Weighted cluster bounds for the Hubbard model on the zigzag ladder at n = 7/5

Spin-½ electrons move on an infinite one-dimensional lattice. The bonds are of two types:
  α (first neighbours): j–(j+1), with t = 1
  β (second neighbours): j–(j+2), with t = −1
Each site has four bonds.

  H = −Σ_bonds t T_ij + Σ_sites U d_i,

with T_ij = Σ_σ (c†_iσ c_jσ + h.c.), n_i = n_i↑ + n_i↓ and d_i = n_i↑ n_i↓. Here U = 2. There are n = 7/5 electrons per site, and e is the ground-state energy per site. How well do clusters of 2 to 8 sites, and stars, bound e from below?

Bounds are rounded outwards (lower ones down, upper ones up), and levels are rounded down unless marked “about”. Unless stated otherwise, gaps and percentages come from the printed numbers.

Single bonds. Sharing each site's terms equally among its bonds writes H − μ Σ n_i, with μ = 5.1, as a sum of two-site operators h.
  α, 1 per cell: h = −T_12 + 0.5(d_1 + d_2) − 1.275(n_1 + n_2). Its covalent and even ionic singlets form [[−2.55, −2], [−2, −2.05]]. With N = 0 to 4 electrons the lowest levels are 0, −2.275, −2.3 − 0.25√65 ≥ −4.3156, −4.325 and −4.1.
  β, 1 per cell: h = T_12 + 0.5(d_1 + d_2) − 1.275(n_1 + n_2). Its covalent and even ionic singlets form [[−2.55, 2], [2, −2.05]]. The levels are 0, −2.275, −2.3 − 0.25√65 ≥ −4.3156, −4.325 and −4.1.
A cell has ⟨Σ n_i⟩ = 1.4, so e ≥ −4.325 − 4.325 + 5.1 × 1.4 = −1.5100.

Stars. Give each site its own terms, with μ = 2.5, and half of each of its bonds. Its neighbours then enter through a single orbital 2, with hopping ½√(Σt²).
  Σt² = 4 × 1², so h = −T_12 + 2 d_1 − 2.5 n_1, with lowest levels 0, −1.25 − 0.25√41 ≥ −2.8508, −4.3921, −2.75 − 0.25√17 ≥ −3.7808 and −3 for N = 0 to 4.
So e ≥ −4.3921 + 2.5 × 1.4 = −0.8921.

Upper bounds come from trial states. Uncorrelated sites, filled at random so as to minimize just the on-site terms, have energy 0.8. A Hartree–Fock state with no appreciable local spins and about equal densities on all sites gives e ≤ −0.6555. Matrix-product states of bond dimension 16, 40 and 100 give e ≤ −0.6705, −0.6802 and −0.6823. A gap is the distance from a lower bound to −0.6823, relative to the energy 0.8 + 0.6823 = 1.4823 gained over the uncorrelated sites.

Anderson's clusters. Averaging a ground state over the lattice's symmetries keeps its energy and gives equivalent terms equal means. So if a cluster operator h has the same total coefficient, for each type of term, as one cell of H − μ Σ n_i, then e − 1.4μ = ⟨h⟩, which is at least the lowest level λ of h over all sectors of particle number and Sᶻ. Each bound has its own best μ, and a cluster's means refer to a mixture of the lowest states of h with the right density. The table gives the lower bound on e when each total is shared equally, and when the shares are optimized.
row | sites | shape | bonds | largest sector | equal weights | optimized | gap | seconds
(a) | 0 1 2 | triangle | 2α 1β | 9 | −1.4886 | −1.4413 | 51% | <0.1
(b) | 0 1 2 3 | two triangles | 3α 2β | 36 | −1.1081 | −1.0465 | 25% | 0.1
(c) | 0 1 2 3 4 | three triangles | 4α 3β | 100 | −0.8774 | −0.8507 | 11% | 0.2
(d) | 0 1 2 3 4 5 | four triangles | 5α 4β | 400 | −0.8698 | −0.8200 | 9.3% | 0.4
(e) | 0 1 2 3 4 5 6 | five triangles | 6α 5β | 1225 | −0.8709 | −0.7987 | 7.9% | 1
(f) | 0 1 2 3 4 5 6 7 | six triangles | 7α 6β | 4900 | −0.8016 | −0.7577 | 5.1% | 11
With equal weights (e) loses to some smaller cluster. Optimized, (e) with 7 sites beats every equal-weight row.

Number the sites as listed, from 1. Row (a) has bonds α 12 23, β 13. Its optimized weights, at μ = 5.4, round to
  h = −(T_12 + T_23)/2 + T_13 + 1.55(d_1 + d_3)/2 + 0.45 d_2 − 4.09(n_1 + n_3)/2 − 1.31 n_2.
With 0, 1, 2, … electrons the lowest levels are about 0.00, −3.05, −5.74, −7.49, −9.001, −9.001, −8.80. The proved minimum gives e ≥ −9.0013 + 5.4 × 1.4 = −1.4413.

Row (c) has bonds α 12 23 34 45, β 13 24 35. Its optimized weights, at μ = 2.02, round to
  h = −0.17(T_12 + T_45)/2 − 0.83(T_23 + T_34)/2 + 0.81(T_13 + T_35)/2 + 0.19 T_24 − 0.03(d_1 + d_5)/2 + 0.84(d_2 + d_4)/2 + 1.19 d_3 − 0.07(n_1 + n_5)/2 − 0.58(n_2 + n_4)/2 − 1.37 n_3.
The levels are about 0.00, −1.75, −2.85, −3.32, −3.62, −3.662, −3.679, −3.679, −3.678, −2.93, −2.04. The proved minimum gives e ≥ −3.6789 + 2.02 × 1.4 = −0.8509. A separate certificate, not shown, has less rounded coefficients, and its own minimum over all particle numbers gives −0.8507.

Row (d) has bonds α 12 23 34 45 56, β 13 24 35 46. Its optimized weights, at μ = 2.43, round to
  h = −0.21(T_12 + T_56)/2 − 0.44(T_23 + T_45)/2 − 0.35 T_34 + 0.4(T_13 + T_46)/2 + 0.6(T_24 + T_35)/2 + 0.22(d_1 + d_6)/2 + 0.53(d_2 + d_5)/2 + 1.25(d_3 + d_4)/2 − 0.4(n_1 + n_6)/2 − 0.63(n_2 + n_5)/2 − 1.4(n_3 + n_4)/2.
The levels are about 0.00, −1.11, −2.03, −2.72, −3.37, −3.63, −3.86, −4.07, −4.222, −4.223, −4.195, −3.58, −2.86. The proved minimum gives e ≥ −4.2226 + 2.43 × 1.4 = −0.8206. A separate certificate with less rounded coefficients gives −0.8200.

Row (e) has bonds α 12 23 34 45 56 67, β 13 24 35 46 57. In its certificate, at μ = 1.71, h is the sum over rows of the coefficient times the average of the operators.
operators | equal share | mean at equal shares (uncertified) | optimized coefficient, rounded
T_ij on α bonds, total −1:
  T_12, T_67 | 1/3 | 1.07 | −0.26
  T_23, T_56 | 1/3 | 1.15 | −0.38
  T_34, T_45 | 1/3 | 0.81 | −0.36
T_ij on β bonds, total 1:
  T_13, T_57 | 2/5 | −1.06 | 0.16
  T_24, T_46 | 2/5 | −0.71 | 0.51
  T_35 | 1/5 | −0.41 | 0.33
d_i, total 2:
  d_1, d_7 | 2/7 | 0.47 | 0.2
  d_2, d_6 | 2/7 | 0.45 | 0.59
  d_3, d_5 | 2/7 | 0.45 | 0.77
  d_4 | 1/7 | 0.52 | 0.44
n_i, total −1.71:
  n_1, n_7 | 2/7 | 1.41 | −0.17
  n_2, n_6 | 2/7 | 1.38 | −0.65
  n_3, n_5 | 2/7 | 1.38 | −0.6
  n_4 | 1/7 | 1.46 | −0.29
The levels are about 0.00, −0.72, −1.41, −2.01, −2.57, −2.83, −3.05, −3.13, −3.186, −3.195, −3.193, −3.04, −2.86, −2.18, −1.42. The proved minimum gives e ≥ −3.1951 + 1.71 × 1.4 = −0.8011. A separate certificate with less rounded coefficients gives −0.7987. Equal weights let ⟨T_35⟩ exceed ⟨T_13⟩ by 0.65, and the optimum brings both to about −0.69.

Reweighting (e) gains 0.0722, or 38% of its gap at equal weights. By the unrounded bounds of separate runs, reweighting only T_ij gives 87% of that gain, only n_i gives 4% and only d_i gives 3%. Reweighting all but T_ij gives 5%, all but n_i gives 92% and all but d_i gives 92%.

The gap 0.1164 of (e) splits among the terms of H by the difference of their uncertified means:
term | coefficient per site | mean in the bound | in the best trial state | part of the gap
T_ij on α bonds | −1 | 1.038 | 1.010 | 0.028
T_ij on β bonds | 1 | −0.688 | −0.600 | 0.088
d_i | 2 | 0.46380 | 0.46382 | 0.00004

Result: −0.7577 ≤ e ≤ −0.6823, a gap of 5.1%. The lower bound comes from row (f), by a separate certificate that is not shown. The best mean-field energy found, −0.6555, is too high by 0.0268 to 0.1022.